Entropy of the four-colouring problem on a two-dimensional net with coordination 3, 4 and 5

The infinite net has sites A, B, C and D in each cell (x,y). The bonds are A–A(0,1), A–B(−1,0), A–D, A–D(0,−1), B–B(0,1), B–D, C–C(0,1), C–D and their translates, where a bare letter means cell 0. Each site has one of the colours a, b, c, d, and δᵢⱼ is 1 for equal colours and 0 otherwise. The Boltzmann weight has a factor (1 − δᵢⱼ) for each bond. Z sums these weights on a box of N sites with free boundaries. Bound p = lim (ln Z)/N, the entropy per site.

Bounds are rounded outwards (lower ones down, upper ones up). Gaps and percentages come from the printed numbers.

Label sublattices by y mod 2, and give the states a, b, c, d independent probabilities (1, 0, 0, 0) on A₀; (0, 0, 1, 0) on A₁; (0, 0, 1/2, 1/2) on B₀ and C₀; (1/2, 1/2, 0, 0) on B₁ and C₁; (0, 1, 0, 0) on D₀; (0, 0, 0, 1) on D₁, which breaks no exclusion. No state has an entropy above p, so p ≥ 0.3465.

Order the sites by y, then x, then letter, and write the weight as a product of one factor W per site, which depends on that site and on a few earlier ones, its shield. Summing over the last site turns its W into a number R(shield), and so on backwards, so each site multiplies Z by between min R and max R. Moving a positive factor from some sites in one W to their translates in another leaves p unchanged, and can make R more even. Each site is numbered 0, and its shield 1, 2, … is the first k of its list, but always includes those before the semicolon, with which it interacts.
A: B(−1,0), D(0,−1), A(0,−1); B(0,−1), C(0,−1), A(1,−1), D(1,−1), A(−1,0), D(−1,0)
B: B(0,−1); A, A(1,−1), D(1,−1), C(0,−1), B(1,−1), C(1,−1), B(−1,0), A(2,−1)
C: C(0,−1); A, B, B(−1,0), A(−1,0), D(−1,0), A(1,−1), D(1,−1), C(−1,0)
D: C, B, A; B(−1,0), A(−1,0), D(−1,0), C(−1,0), B(−2,0), A(1,−1)
Shield states are listed up to permuting the colours. States that break an exclusion within the shield cannot occur, and are left out.

With nothing moved, only the sites that interact with site 0 matter.
A: With the exclusion already obeyed on 2–3, W = (1 − δ₀₁)(1 − δ₀₂)(1 − δ₀₃), so R(aab) = R(aba) = 2, R(abc) = 1.
B: W = (1 − δ₀₁), and R = 3 always.
C: W = (1 − δ₀₁), and R = 3 always.
D: W = (1 − δ₀₁)(1 − δ₀₂)(1 − δ₀₃), so R(aaa) = 3, R(aab) = R(aba) = R(abb) = 2, R(abc) = 1.
Hence 1 × 3 × 3 × 1 ≤ e^(4p) ≤ 2 × 3 × 3 × 3, and 0.549 ≤ p ≤ 0.998.

At k = 2, move factors from 2,3 of D to 0,2 of B.
A: With the exclusion already obeyed on 2–3, W = (1 − δ₀₁)(1 − δ₀₂)(1 − δ₀₃), so R(aab) = R(aba) = 2, R(abc) = 1.
B: W = (1 − δ₀₁) · (3/2)^δ₀₂, so R(aa) = 3, R(ab) = 3/2 + 2 = 7/2.
C: W = (1 − δ₀₁), and R = 3 always.
D: W = (1 − δ₀₁)(1 − δ₀₂)(1 − δ₀₃) · (2/3)^δ₂₃, so R(aaa) = R(aab) = R(aba) = 3×2/3 = 2, R(abb) = 2×2/3 = 4/3, R(abc) = 1.
Hence 1 × 3 × 3 × 1 ≤ e^(4p) ≤ 2 × 7/2 × 3 × 2, and 0.549 ≤ p ≤ 0.935.

At k = 4, move factors from 1,2 of A to 0,4 of B; 1,3 of A to 0,3 of B; 1,4 of B to 4,0 of D; 2,3 of D to 0,2 of B; 1,2 of D to 0,3 of C; 1,3 of D to 0,2 of C and 1,4 of D to 0,4 of C.
A: With the exclusion already obeyed on 2–3 and 2–4, W = (1 − δ₀₁)(1 − δ₀₂)(1 − δ₀₃) · (1/2)^(δ₁₂ + δ₁₃), and R = 2×1/2 = 1 always.
B: With the exclusion already obeyed on 1–3 and 3–4, W = (1 − δ₀₁) · 2^(δ₀₃ + δ₀₄) · (5/4)^(δ₀₂ + δ₁₄), so R(aaba) = R(aabc) = 5/2 + 2×5/4 = 5, R(abba) = 25/8 + 2×5/4 = 45/8, R(abbc) = R(abcb) = 5/2 + 2 + 1 = 11/2, R(abca) = 25/16 + 5/2 + 5/4 = 85/16, R(abcd) = 5/4 + 2×2 = 21/4.
C: With the exclusion already obeyed on 2–4, W = (1 − δ₀₁) · (5/4)^(δ₀₃ + δ₀₄) · (4/3)^δ₀₂, so R(aaab) = 5/4 + 2 = 13/4, R(aabb) = 57/16, R(aabc) = 7/2, R(abaa) = 10/3, R(abac) = R(abca) = 43/12, R(abba) = 11/3, R(abbc) = 5/3 + 5/4 + 1 = 47/12, R(abcc) = 187/48, R(abcd) = 23/6.
D: With the exclusion already obeyed on 3–4, W = (1 − δ₀₁)(1 − δ₀₂)(1 − δ₀₃) · (4/5)^(δ₀₄ + δ₁₂ + δ₁₄ + δ₂₃) · (3/4)^δ₁₃, so R(aaab) = 168/125, R(aaba) = R(abba) = 32/25, R(aabc) = R(abbc) = 36/25, R(abab) = 2×3/4 = 3/2, R(abac) = 27/20, R(abca) = R(abcd) = 4/5, R(abcb) = 1.
Hence 1 × 5 × 13/4 × 4/5 ≤ e^(4p) ≤ 1 × 45/8 × 47/12 × 3/2, and 0.641 ≤ p ≤ 0.875.

Next, arbitrary moved factors are optimized for each side separately, the lower one by a local search. The upper bound is then the Markov entropy decomposition, which replaces the entropy per site by that of a site given its shield. Gaps are relative to Δ ≈ 0.783, the midpoint of the best bounds.
k | shield states | p ≥ | p ≤ | gap/Δ | time
1 | 10 | 0.549 | 0.998 | 57% | 0.08 s
2 | 12 | 0.549 | 0.933 | 49% | 0.08 s
3 | 16 | 0.693 | 0.882 | 24% | 0.09 s
4 | 34 | 0.732 | 0.830 | 13% | 0.1 s
5 | 117 | 0.744 | 0.815 | 9.1% | 0.2 s
6 | 277 | 0.756 | 0.807 | 6.5% | 0.2 s
7 | 891 | 0.767 | 0.799 | 4.1% | 0.5 s
8 | 2,818 | 0.772 | 0.794 | 2.8% | 2 s
9 | 8,597 | 0.773 | 0.793 | 2.6% | 17 s

The Bethe approximation, 0.8109, lies 2.3% of Δ above the best upper bound. At k = 6, the upper bound is 0.998 with nothing moved, no better with one-site factors, 0.837 with pairs, 0.809 with triples and 0.807 with four-site factors, as with all factors.